⁶³Ga in the p3/2–f5/2–p1/2–g9/2 shell model with a contact force

⁶³Ga is modelled as three protons and four neutrons outside an inert ⁵⁶Ni core, in the finite basis of the orbits 1p3/2, 0f5/2, 1p1/2 and 0g9/2 at ε = 0, 0.8, 1.1 and 3.5 MeV. They interact only through the contact force −C b³ δ(r₁ − r₂), for oscillator orbitals of length b, with C = 80 MeV for pairs of isospin 0 and 60 MeV for isospin 1. Bound the ground-state energy E, the lowest of 810,367 levels.

Bounds are rounded outwards (lower ones down, upper ones up). Gaps come from the printed numbers, and each set of other percentages is rounded to sum to 100%, counting any unlisted rest.

Some diagonal elements of the interaction V, in MeV:
p3/2–p3/2, J = 0…3: −2.16, −1.73, −0.43, −1.73
p3/2–f5/2, J = 1…4: −1.97, −0.78, −0.41, −0.78 (T = 0) and 0, −0.14, 0, −0.47 (T = 1)
f5/2–f5/2, J = 0…5: −2.19, −1.58, −0.50, −0.89, −0.21, −1.39
Between J = 0 pairs in p3/2, f5/2, p1/2, g9/2, V ≈ [−2.16, −1.01, −1.53, −1.21; −1.01, −2.19, −0.71, −2.35; −1.53, −0.71, −1.08, −0.85; −1.21, −2.35, −0.85, −2.87].

Average over all determinants of protons (p3/2)³, neutrons (p3/2)⁴. Pair counts times means of the unrounded V, isospin 0 then 1, are 7.5·(−1.729) + 13.5·(−0.720) for p3/2–p3/2. With Σε = 0, this centroid gives E ≤ −22.68.

H is the sum over 21 pairs of V + (ε₁ + ε₂)/6, whose lowest eigenvalues, with their (J, T), are at least −5.634 (0⁺, 1), −5.203 (1⁺, 0), −3.144 (2⁻, 0) and −2.837 (1⁺, 0). So E ≥ 21·(−5.634) ≥ −118.32. By Sasaki's bound one pair state holds at most (7 − 1)/2 = 3 pairs, so filling the multiplets gives E ≥ 9·(−5.634) + 9·(−5.203) + 3·(−3.144) ≥ −106.97.

Minimizing ⟨H⟩ over two-body density matrices that obey necessary conditions gives a lower bound. Coupled to good angular momentum, the matrix has 133 entries, with ⟨T²⟩ ≥ 3/4. D, Q and G require ⟨O†O⟩ ≥ 0 for O = aa, a†a† and a†a, and T1 and T2 require ⟨O†O + OO†⟩ ≥ 0 for a†a†a† and a†a†a, in blocks labelled by the rank, parity and isospin of O. Where a row's optimum clearly violates a block not yet imposed, one is named.
conditions | blocks, largest size | E ≥ | gap | violated eigenvalue | time
D | 26, 6 | −118.30 | 1396% | G(1⁺, 0): −1.1 | 70 ms
DQ | 52, 6 | −118.30 | 1396% | G(1⁺, 0): −1.1 | 0.2 s
DG | 58, 9 | −37.07 | 125% | T2(3/2⁻, 1/2): −0.13 | 0.2 s
DQG | 84, 9 | −37.07 | 125% | T2(3/2⁻, 1/2): −0.13 | 0.3 s
+T1 | 130, 34 | −37.07 | 125% | T2(3/2⁻, 1/2): −0.13 | 1 s
+T2 | 181, 102 | −33.31 | 66% | – | 16 s
From above, Hartree–Fock (0.2 s) gives −25.26 and diagonalization in the better parity sector (405,940 states, 74 s) gives −29.07. So −33.31 ≤ E ≤ −29.07 MeV, with the lower bound from the +T2 row, whose own certificate isn't printed. Gaps to that upper bound are shares of 6.39 MeV, the trial state's gain below the centroid.

In the trial state, the DQG certificate's squares make up its gap of 8.00 MeV (G 84%, D 16%). Of its 32 G blocks, these matter most. Listed, from unrounded values, are the lowest eigenvalue at the DQ optimum, the MeV lost if the block is dropped, its squares' value in the trial state, and the main transitions in its leading square.
block | eigenvalue | loss | value | transitions
(1⁺, 0) | −1.12 | 8.4 | 1.33 | 90% g9/2→g9/2, 5% f5/2→f5/2
(1⁺, 1) | −0.22 | 2.5 | 2.23 | 38% g9/2→g9/2, 18% p3/2→p3/2, 15% f5/2→f5/2
(3⁺, 0) | −1.12 | 1.3 | 0.21 | 99% g9/2→g9/2
(2⁺, 0) | −1.05 | 1.1 | 0.54 | 50% f5/2→p1/2, 24% p1/2→f5/2, 21% f5/2→p3/2
(3⁻, 0) | −0.78 | 0.86 | 0.56 | 79% g9/2→p3/2, 12% p3/2→g9/2, 6% g9/2→f5/2
(5⁻, 0) | −0.78 | 0.54 | 0.53 | 47% g9/2→p1/2, 26% g9/2→p3/2, 9% p1/2→g9/2
(4⁻, 0) | −0.78 | 0.23 | 0.16 | 76% g9/2→p3/2, 11% g9/2→p1/2, 7% g9/2→f5/2
(2⁺, 1) | −0.21 | 0.22 | 0.48 | 38% g9/2→g9/2, 25% p1/2→p3/2, 16% p3/2→p3/2

The orbits' occupations (uncertified), and the number of pairs in the fullest J = 0 isotriplet, with I the total spin:
optimum | p3/2 | f5/2 | p1/2 | g9/2 | pairs | ⟨I²⟩
DQ | 1.79 | 2.19 | 0.79 | 2.23 | 21.00 | −407.9
DQG | 3.08 | 1.66 | 1.33 | 0.93 | 1.99 | 0.2
+T1 | 3.08 | 1.66 | 1.33 | 0.93 | 1.99 | 0.2
+T2 | 4.26 | 0.76 | 1.52 | 0.47 | 2.24 | 0.9
Hartree–Fock | 5.44 | 0.002 | 1.55 | 0 | 1.73 | 7.5
diagonalization | 4.82 | 0.28 | 1.74 | 0.16 | 2.03 | 0.8

With ⟨H⟩ ≤ −29.07 added, the last rung proves that the lowest state has, on average, 1.24 to 6.49 nucleons in p3/2, 0.00 to 3.83 in f5/2, 0.05 to 3.38 in p1/2 and 0.00 to 2.36 in g9/2. So p3/2 holds at least 0.51 fewer than the 7 of simple filling.